A quantum Hall bilayer at total filling 1/4 of bilayer graphene's N = 2 Landau level, with bare Coulomb repulsion

Spin-polarized electrons, half in each of two infinite planes, are confined to bilayer graphene's N = 2 Landau level, at total filling ν = 1/4, with no tunnelling. Lengths are in magnetic lengths ℓ, and energies in e²/ℓ. The pair potential is v(r) = 1/r, with transform v̂(k) = 2π/k. The level's form factor is F = 1 − (1/2)x + (1/16)x², with x = k². Between the layers it is v_o = v(√(r² + d²)), for separations d = 0.5, 1.5 and 5. We bound ε, the least interaction energy per particle less the uniform mean field, in this projected model.

Bounds are rounded outwards: lower ones and their terms down, and upper ones (the trial states' energies) up. Gaps and percentages come from the printed numbers.

A particle has on average aₘ ≥ 0 partners of relative angular momentum m in its own layer, and bₘ ≥ 0 in the other. The guiding centres Rⱼ have three nonnegative structure factors s = ⟨|Σⱼσⱼ exp(ik·Rⱼ)|²⟩/N, averaged over angles. In s₊, σ = 1 and the mean density's peak is removed; in s₋, σ = ±1 by layer; and in sₓ, σ flips the layer. With [f] = ∫s f exp(−x/2) dx, x = k² and Laguerre's Lₘ(x),

aₘ = 1/4 − 2(−1)ᵐ + ([Lₘ]₊ + [Lₘ]₋)/2, bₘ = 1/4 + ([Lₘ]₊ − [Lₘ]₋)/2, [Lₘ]ₓ = (−1)ᵐ(2 − bₘ).

The last relation holds because swapping a pair's labels is, by the statistics, swapping its positions. Likewise aₘ = 0 for even m. With U_± = F²(v̂ ± v̂_o)/(8π), ε = ε₀ + ([U₊]₊ + [U₋]₋)/2, where ε₀ = −½∫(U₊ + U₋) exp(−x/2) dx = −0.37453, rounded down. Since s ≥ 0, any W ≤ U has [W] ≤ [U], and any Y ≥ 0 has [Y] ≥ 0. A certificate is a W whose moment the constraints bound from below. Interval arithmetic proves each inequality for all x > 0.

d = 0.5.
W₊ = 0.1221L₀ + 0.0682L₁ + 0.0393L₂ + 0.00995L₃ + 0.0106L₄ + 0.0018L₅ = 0.25195 − 0.22805x + 0.15075x²/2 − 0.07035x³/6 + 0.0196x⁴/24 − 0.0018x⁵/120 ≤ U₊
W₋ = 0.0483L₀ + 0.0278L₁ + 0.0186L₂ + 0.00425L₃ + 0.0073L₄ + 0.0013L₅ = 0.10755 − 0.11345x + 0.08815x²/2 − 0.04645x³/6 + 0.0138x⁴/24 − 0.0013x⁵/120 ≤ U₋
Y = 0.0002L₀ + 0.0001L₂ = 0.0003 − 0.0002x + 0.0001x²/2 ≥ 0

x | 0.5 | 0.8 | 1.9 | 2.5 | 4.6 | 6.6 | 9.5 | 12.6
U₊ | 0.3528 | 0.1877 | 0.0207 | 0.0045 | 0.0001 | 0.0222 | 0.3520 | 1.760
W₊ | 0.1554 | 0.1121 | 0.0206 | 0.0002 | −0.0086 | 0.0210 | 0.3265 | 1.711
U₋ | 0.0617 | 0.0413 | 0.0069 | 0.0017 | 0.00004 | 0.0126 | 0.2278 | 1.250
W₋ | 0.0609 | 0.0413 | 0.0052 | −0.0002 | −0.0001 | 0.0084 | 0.2152 | 1.241
Y | 0.0002 | 0.0002 | 0.0001 | 0.0001 | 0.0004 | 0.0012 | 0.0029 | 0.0057

So [W₊]₊ + [W₋]₋ − [Y]ₓ = 0.2652 − 0.5039ν + 0.074b₀ + 0.096a₁ + 0.0404b₁ + 0.0208b₂ + 0.0142a₃ + 0.0057b₃ + 0.0033b₄ + 0.0031a₅ + 0.0005b₅, and ε ≥ −0.37453 + 0.06961 = −0.30492.

d = 1.5.
W₊ = 0.116L₀ + 0.067L₁ + 0.04L₂ + 0.0135L₃ + 0.012L₄ + 0.003L₅ = 0.2515 − 0.2505x + 0.1825x²/2 − 0.0915x³/6 + 0.027x⁴/24 − 0.003x⁵/120 ≤ U₊
W₋ = 0.098L₀ + 0.061L₁ + 0.038L₂ + 0.0135L₃ + 0.012L₄ + 0.003L₅ = 0.2255 − 0.2405x + 0.1805x²/2 − 0.0915x³/6 + 0.027x⁴/24 − 0.003x⁵/120 ≤ U₋

x | 0.5 | 1 | 1.7 | 2.3 | 5.2 | 8.8 | 13.2
U₊ | 0.2790 | 0.0968 | 0.0239 | 0.0059 | 0.0009 | 0.1768 | 1.934
W₊ | 0.1472 | 0.0781 | 0.0235 | 0.0024 | −0.0005 | 0.1483 | 1.906
U₋ | 0.1355 | 0.0615 | 0.0180 | 0.0048 | 0.0009 | 0.1727 | 1.917
W₋ | 0.1260 | 0.0611 | 0.0116 | −0.0059 | −0.0015 | 0.1329 | 1.837

So [W₊]₊ + [W₋]₋ = 0.31 − 0.503ν + 0.018b₀ + 0.128a₁ + 0.006b₁ + 0.002b₂ + 0.027a₃ + 0.006a₅, and ε ≥ −0.37453 + 0.09212 = −0.28241.

d = 5.
W₊ = 0.1235L₀ + 0.0765L₁ + 0.0465L₂ + 0.0185L₃ + 0.0145L₄ + 0.004L₅ = 0.2835 − 0.303x + 0.229x²/2 − 0.1165x³/6 + 0.0345x⁴/24 − 0.004x⁵/120 ≤ U₊
W₋ = W₊ ≤ U₋
Y = 0.001L₀ ≥ 0

x | 0.5 | 1.2 | 2.5 | 5 | 7 | 9.4 | 12.9 | 13.1
U₊ | 0.2133 | 0.0550 | 0.0031 | 0.0004 | 0.0299 | 0.2708 | 1.706 | 1.850
W₊ | 0.1583 | 0.0541 | −0.0089 | −0.0018 | 0.0043 | 0.2023 | 1.647 | 1.788
U₋ | 0.2012 | 0.0546 | 0.0031 | 0.0004 | 0.0299 | 0.2708 | 1.706 | 1.850
Y | 0.0010 | 0.0010 | 0.0010 | 0.0010 | 0.0010 | 0.0010 | 0.0010 | 0.0010

So [W₊]₊ + [W₋]₋ − [Y]ₓ = 0.34 − 0.567ν + 0.001b₀ + 0.153a₁ + 0.037a₃ + 0.008a₅, and ε ≥ −0.37453 + 0.09912 = −0.27541.

Upper bounds come from Hartree–Fock states. In a coherent one every electron is in the layers' even superposition, and in a staggered one each layer has its own shifted copy of the pattern. Each crystal starts as named and is iterated towards self-consistency, which changes its pattern where marked.

State | d = 0.5 | d = 1.5 | d = 5
coherent uniform occupation | −0.0827 | −0.0718 | −0.0581
coherent stripes | −0.2437 (period 5) | −0.2160 (period 5.1) | −0.1737 (period 5)
coherent triangular Wigner crystal | −0.2761 | −0.2432 | −0.1947
coherent triangular crystal of 2-particle bubbles | −0.2303 | −0.2079 | −0.1662
coherent triangular crystal of 3-particle bubbles | −0.1737 | −0.1632 | −0.1332
coherent triangular crystal of 4-particle bubbles | −0.2563 (relaxed to another pattern) | −0.1164 | −0.0998
staggered stripes | −0.2388 (period 9.4) | −0.2152 (period 7.3) | −0.2084 (period 6.2)
staggered triangular Wigner crystal | −0.2660 | −0.2552 | −0.2487
staggered square Wigner crystal | −0.2776 | −0.2595 | −0.2469
staggered square crystal of 2-particle bubbles | −0.2137 | −0.1777 | −0.1354

Optimized lower bounds follow, first from the pair constraints up to a given m, and last with one group of them left out.

Constraints | d = 0.5 | d = 1.5 | d = 5 | Time
s ≥ 0 alone | −0.3746 | −0.3746 | −0.3746 | –
m ≤ 1 | −0.3670 | −0.3650 | −0.3648 | 0.1 s
m ≤ 3 | −0.3327 | −0.3202 | −0.3172 | 0.2 s
m ≤ 5 | −0.3042 | −0.2804 | −0.2717 | 0.2 s
m ≤ 7 | −0.3033 | −0.2752 | −0.2619 | 0.2 s
m ≤ 11 | −0.3031 | −0.2745 | −0.2574 | 0.4 s
m ≤ 15 | −0.3027 | −0.2744 | −0.2572 | 0.6 s
m ≤ 19 | −0.3025 | −0.2743 | −0.2572 | 0.8 s
m ≤ 19 without the statistics' zeros | −0.3025 | −0.2743 | −0.2572 | –
m ≤ 18 without aₘ ≥ 0 | −0.3706 | −0.3705 | −0.3705 | –
m ≤ 19 without bₘ ≥ 0 | −0.3171 | −0.2782 | −0.2575 | –
m ≤ 19 without sₓ ≥ 0 | −0.3025 | −0.2743 | −0.2572 | –

With gaps relative to the best trial energy:
At d = 0.5, −0.3025 ≤ ε ≤ −0.2776 (9.0%).
At d = 1.5, −0.2743 ≤ ε ≤ −0.2595 (5.7%).
At d = 5, −0.2572 ≤ ε ≤ −0.2487 (3.4%).

The first amplitudes at the relaxations' optima are uncertified, and 0 means under 0.0005.

m | 0 | 1 | 2 | 3 | 4 | 5 | 6 | 7
pseudopotential Vₘ in a layer | 0.611 | 0.471 | 0.386 | 0.303 | 0.276 | 0.235 | 0.211 | 0.194
d = 0.5, Vₘ across | 0.510 | 0.413 | 0.346 | 0.292 | 0.259 | 0.230 | 0.209 | 0.193
d = 0.5, aₘ | 0 | 0 | 0 | 0 | 0 | 0 | 0 | 1.37
d = 0.5, bₘ | 0 | 0 | 0 | 0 | 0 | 0 | 1.32 | 3.34
d = 1.5, Vₘ across | 0.373 | 0.323 | 0.284 | 0.254 | 0.230 | 0.211 | 0.196 | 0.183
d = 1.5, aₘ | 0 | 0 | 0 | 0 | 0 | 0 | 0 | 0
d = 1.5, bₘ | 0 | 0 | 0 | 0 | 0 | 0.15 | 3.65 | 0.48
d = 5, Vₘ across | 0.177 | 0.168 | 0.161 | 0.154 | 0.148 | 0.143 | 0.138 | 0.133
d = 5, aₘ | 0 | 0 | 0 | 0 | 0 | 0 | 0 | 0
d = 5, bₘ | 0 | 0 | 0 | 0 | 2.26 | 0.40 | 0 | 0